Temple and Schur bounds for Cr₃Ni₂ as a ring of 5

Sites 1, 2, 3 are Cr³⁺ (s = 3/2); sites 4, 5 are Ni²⁺ (s = 1). H = Σ J Sᵢ·Sⱼ over 5 bonds (model values, cm⁻¹):
J = 25 on 3–4
J = 20 on 1–5
J = −8 on 4–5
J = 6 on 2–3
J = 5 on 1–2
Bound E(S), the lowest energy of total spin S, and find the ground state's spin.

Bounds are rounded outwards (lower ones down, upper ones up), and the squared elements w and the terms of Schur's sum are rounded up. Errors and differences come from the printed numbers.

With S(…) summing spins, H is H₀ = 20 S₁·S₅ + 25 S₃·S₄ + 5 S(1,3,4,5)·S₂ plus V = S₂·S₃ − 5 S₂·S₄ − 5 S₂·S₅ − 8 S₄·S₅. If S(1,5), S(3,4) and S(1,3,4,5) have spins a, b and c, H₀ has Kambe's levels ε = 10 a(a+1) + 12.5 b(b+1) − 2.5 c(c+1) + 2.5 S(S+1) − 138.75. Piece by piece,
  S₂·S₃ ≥ −(3/2)×(3/2 + 1) = −3.75
  −5 S₂·S₄ ≥ −5×(3/2)×1 = −7.5
  −5 S₂·S₅ ≥ −5×(3/2)×1 = −7.5
  −8 S₄·S₅ ≥ −8×1×1 = −8
So V ≥ −3.75 − 7.5 − 7.5 − 8 = −26.75.

By Weyl, a sector's nth level is at least its nth ε − 26.75; ρ is this bound for n = 2. Its first Kambe state has ⟨H⟩ = η ≥ E, where each bond of V adds J × projection factors × the dot product of the groups it joins. V's squared elements w to other states follow from 6j symbols, and only nonzero ones are listed. Temple gives E ≥ η − Σw/(ρ − η) if η < ρ. The Schur complement gives E ≥ L if L < ρ and Σ w/(ε − 26.75 − L) ≤ η − L.

S = 1/2, 15 multiplets: (a, b, c) = (1/2, 1/2, 1) at ε = −125, (3/2, 1/2, 2) at −105, (1/2, 3/2, 2) at −97.5, (3/2, 1/2, 1) at −95, …
  η = −125 + 1×(5/6)×(−5/2) − 5×(−1/3)×(−5/2) − 5×(−1/3)×(−5/2) − 8×(−2/3)×(−2/3)×(1/4) = −4907/36, between −136.3056 and −136.3055, and ρ = −131.75.
  To (3/2, 1/2, 2) at −105: w = 5²×25/48 < 13.021
  To (1/2, 3/2, 2) at −97.5: w = (1 + 5)²×25/48 = 18.75
  To (3/2, 1/2, 1) at −95: w = (−15×5 − 8×8)²×5/1296 < 74.541
  To (1/2, 3/2, 1) at −87.5: w = (15×1 + 15×5 + 8×8)²×5/1296 < 91.497
  To (3/2, 3/2, 1) at −57.5: w = 8²×125/162 < 49.383
  Temple: E ≥ −136.3056 − 247.192/4.5555 ≥ −190.57, worse than Weyl's −151.75.
  Schur: L = −145.14 works, as 13.021/13.39 + 18.75/20.89 + 74.541/23.39 + 91.497/30.89 + 49.383/60.89 ≤ 0.9725 + 0.8976 + 3.1869 + 2.9621 + 0.8111 = 8.8302 ≤ 8.8344.

S = 3/2, 24 multiplets: (a, b, c) = (1/2, 1/2, 1) at ε = −117.5, (1/2, 1/2, 0) at −112.5, (3/2, 1/2, 2) at −97.5, (1/2, 3/2, 2) at −90, …
  η = −117.5 + 1×(5/6)×(−1) − 5×(−1/3)×(−1) − 5×(−1/3)×(−1) − 8×(−2/3)×(−2/3)×(1/4) = −1103/9, between −122.556 and −122.555, and ρ = −139.25.
  To (1/2, 1/2, 0) at −112.5: w = (5×1 + 2×5 − 2×5)²×5/48 < 2.605
  To (3/2, 1/2, 2) at −97.5: w = 5²×5/3 < 41.67
  To (1/2, 3/2, 2) at −90: w = (1 + 5)²×5/3 = 60
  To (3/2, 1/2, 1) at −87.5: w = (−3×5 − 4×8)²×5/324 < 34.09
  To (1/2, 3/2, 1) at −80: w = (3×1 + 3×5 + 4×8)²×5/324 < 38.59
  To (3/2, 3/2, 1) at −50: w = 8²×125/162 < 49.39
  Temple fails, as η ≥ ρ.
  Schur: L = −139.57 works, as 2.605/0.32 + 41.67/15.32 + 60/22.82 + 34.09/25.32 + 38.59/32.82 + 49.39/62.82 ≤ 8.141 + 2.72 + 2.63 + 1.347 + 1.176 + 0.787 = 16.801 ≤ 17.014.

S = 5/2, 24 multiplets: (a, b, c) = (1/2, 1/2, 1) at ε = −105, (3/2, 1/2, 2) at −85, (1/2, 3/2, 2) at −77.5, (3/2, 1/2, 1) at −75, …
  η = −105 + 1×(5/6)×(3/2) − 5×(−1/3)×(3/2) − 5×(−1/3)×(3/2) − 8×(−2/3)×(−2/3)×(1/4) = −3587/36, between −99.6389 and −99.6388, and ρ = −111.75.
  To (3/2, 1/2, 2) at −85: w = 5²×35/16 < 54.688
  To (1/2, 3/2, 2) at −77.5: w = (1 + 5)²×35/16 = 78.75
  To (3/2, 1/2, 1) at −75: w = (−9×5 + 8×8)²×5/1296 < 1.3928
  To (1/2, 3/2, 1) at −67.5: w = (9×1 + 9×5 − 8×8)²×5/1296 < 0.38581
  To (3/2, 3/2, 1) at −37.5: w = 8²×125/162 < 49.383
  Temple fails, as η ≥ ρ.
  Schur: L = −117.08 works, as 54.688/5.33 + 78.75/12.83 + 1.3928/15.33 + 0.38581/22.83 + 49.383/52.83 ≤ 10.2605 + 6.138 + 0.0909 + 0.0169 + 0.9348 = 17.4411 ≤ 17.4411.

Diagonalization certifies −141.4755 ≤ E(1/2) ≤ −141.4754. Errors from that upper end, relative to η − E ≈ −136.3055 + 141.4754 = 5.1699, with Schur and Ritz keeping the lowest Kambe states exactly:
  Weyl: ≥ −151.75 (199%)
  Temple: ≥ −190.57 (950%)
  1 state: ≥ −145.14 (71%), ≤ −136.3055 (100%)
  2 states: ≥ −145.22 (72%), ≤ −136.71 (92%)
  3 states: ≥ −144.77 (64%), ≤ −137.38 (79%)
  5 states: ≥ −141.96 (9.4%), ≤ −140.49 (19%)
  9 states: ≥ −141.491 (0.30%), ≤ −141.428 (0.92%)
  14 states: ≥ −141.4760 (0.012%), ≤ −141.4735 (0.037%)
Schur's bound holds at every size, but need not rise with it.
Second-order perturbation theory, −136.3055 − 13.021/20 − 18.75/27.5 − 74.541/30 − 91.497/37.5 − 49.383/67.5 ≈ −143.29, is too low by 35% of η − E.

For other spins Weyl gives E(7/2) ≥ −94.25 from (3/2, 1/2, 2), E(9/2) ≥ −49.25 from (3/2, 3/2, 3), E(11/2) ≥ 8.25 from (5/2, 3/2, 4), and no less for the rest. So S = 1/2 is lowest, by between −139.57 + 141.4754 = 1.9054 and −122.555 + 141.4755 = 18.9205 cm⁻¹.